15 + 4 unequal charges on the sphere S² with the Gaussian core exp(−3r²)

19 classical particles lie on the unit sphere in ℝ³: 15 of kind A with charge q = 1 and 4 of kind B with charge q = 3. A pair at chord distance r has the energy qq′ times exp(−3r²). Enclose the lowest total energy E₀.

Bounds are rounded outwards (lower ones down, upper ones up). Unless stated otherwise, gaps come from the printed bounds.

With t = x·y = 1 − r²/2, two unit charges have f(t) = exp(6t − 6). The zonal polynomials of S² are P₁ = t, P₂ = (3t² − 1)/2, P₃ = (5t³ − 3t)/2, P₄ = (35t⁴ − 30t² + 3)/8, … By the addition theorem, Σ_ij z_i z_j P_k(t_ij) ≥ 0 for any weights z.

First take z = q. Then any h = Σ c_k P_k ≤ f with c₁, c₂, … ≥ 0 gives E₀ ≥ [729c₀ − 51h(1)]/2, as Σq = 27 and Σq² = 51. That is the Delsarte–Yudin problem for M = 243/17 ≈ 14.294 equal particles. If their low multipoles vanished, a particle's partners would have Σ t^j = M⟨t^j⟩ − 1, with the uniform average ⟨t^j⟩, that is −1, 3.7647, −1, 1.8588, −1, 1.042, … The best h of degree m touches f at the nodes t of their Gauss or Radau rule, with weights w, and proves 25.5 Σ w f. The table uses the unrounded t and w.
m | t (w) | f(t) | lower bound
1 | −0.075 (13.29) | 0.001578 | 0.53
2 | −1 (3.26), 0.225 (10.04) | 6.144×10⁻⁶, 0.009555 | 2.44
3 | −0.624 (6.37), 0.430 (6.92) | 5.850×10⁻⁵, 0.03274 | 5.78
4 | −1 (1.34), −0.395 (6.34), 0.506 (5.62) | 6.144×10⁻⁶, 0.0002313, 0.05159 | 7.42
5 | −0.849 (2.75), −0.250 (5.47), 0.533 (5.07) | 1.519×10⁻⁵, 0.0005516, 0.06066 | 7.92

A single h touches f at the same t for all pairs, whatever their charges. Instead give pairs of the kinds a and b their own h_ab = c_ab + Σ G_k[a, b] P_k ≤ f. If the matrices G_k are positive semidefinite, each multipole term T_k = ½ Σ_ij q_i q_j G_k[a_i, a_j] P_k(t_ij) is nonnegative, and E is a constant plus Σ_pairs qq′(f − h_ab) + Σ T_k. A certificate of degree 4, checked in interval arithmetic, is
h_AA = 0.05763 + 0.1599 P₁ + 0.1722 P₂ + 0.1289 P₃ + 0.0589 P₄
h_AB = 0.04706 + 0.116 P₁ + 0.1188 P₂ + 0.0758 P₃ + 0.0259 P₄
h_BB = 0.03567 + 0.0842 P₁ + 0.082 P₂ + 0.0449 P₃ + 0.0114 P₄
The G_k pass an exact positivity test, with determinants 7.6×10⁻⁶, 7.0×10⁻⁶, 4.2×10⁻⁵, 6.5×10⁻⁷. The constant is qq′c_ab for each pair, less ½q² Σ_k G_k[a, a] for each particle:
E₀ ≥ 105 × 0.05763 + 180 × 0.04706 + 54 × 0.03567 − 7.5 × 0.5199 − 18 × 0.2225 = 8.54388.

Semidefinite programs give the best certificates. The middle columns are the dual optimum's nearest shell with at least 0.05 partners, as t (partners), and are uncertified.
degree | A around A | A around B | B around B | lower bound | seconds
1 | −0.022 (14) | −0.081 (15) | −0.14 (3) | 0.55 | 0.08
2 | 0.299 (10.98) | 0.215 (10.49) | 0.132 (2.71) | 2.63 | 0.1
4 | 0.632 (6.08) | 0.473 (5.25) | 0.355 (2.16) | 8.55 | 0.2
5 | 0.701 (4.66) | 0.483 (5.23) | 0.363 (1.99) | 9.533 | 0.2
7 | 0.718 (4.37) | 0.522 (3.34) | 0.398 (2.64) | 9.899 | 0.3
12 | 0.722 (4.28) | 0.517 (3.34) | 0.403 (2.64) | 9.9120 | 0.4
20 | 0.722 (4.25) | 0.519 (3.33) | 0.402 (2.64) | 9.9137 | 0.7

The best of 800 numerical descents (point group Cs) has its nearest pairs in these ranges (up to four in a row).
pairs | t (partners) | energy of all such pairs
A around A | 0.79 to 0.67 (3.87), 0.53 to 0.47 (0.8), 0.31 to 0.01 (4), −0.09 to −0.1 (0.4) | 6.24345
A around B | 0.57 to 0.43 (3.5), −0.02 to −0.04 (1.5), −0.12 to −0.23 (2.25), −0.34 to −0.37 (1.5) | 2.57265
B around B | 0.4 to 0.38 (2.5), −0.54 (0.5) | 1.19189
So 9.9137 ≤ E₀ ≤ 10.0080. Relative to the upper bound, the gap is 21% with a single h of degree 5, and with matrices 95% at degree 1, 74% at 2, 15% at 4, 4.7% at 5, 1.1% at 7, 0.96% at 12 and 0.94% at 20.

From unrounded values, the last gap comes from f − h on AB pairs (24%), f − h on AA pairs (19%), T₇ (8%), T₆ (8%) and other terms, each no larger (41% in all). In the degree-20 certificate, the top eigenvectors of G₁, G₂, …, times the charges, weight a B 2.11, 1.95, 1.67, 1.2, 0.49, −0.45, −1.41 times as much as an A, against the charge ratio 3.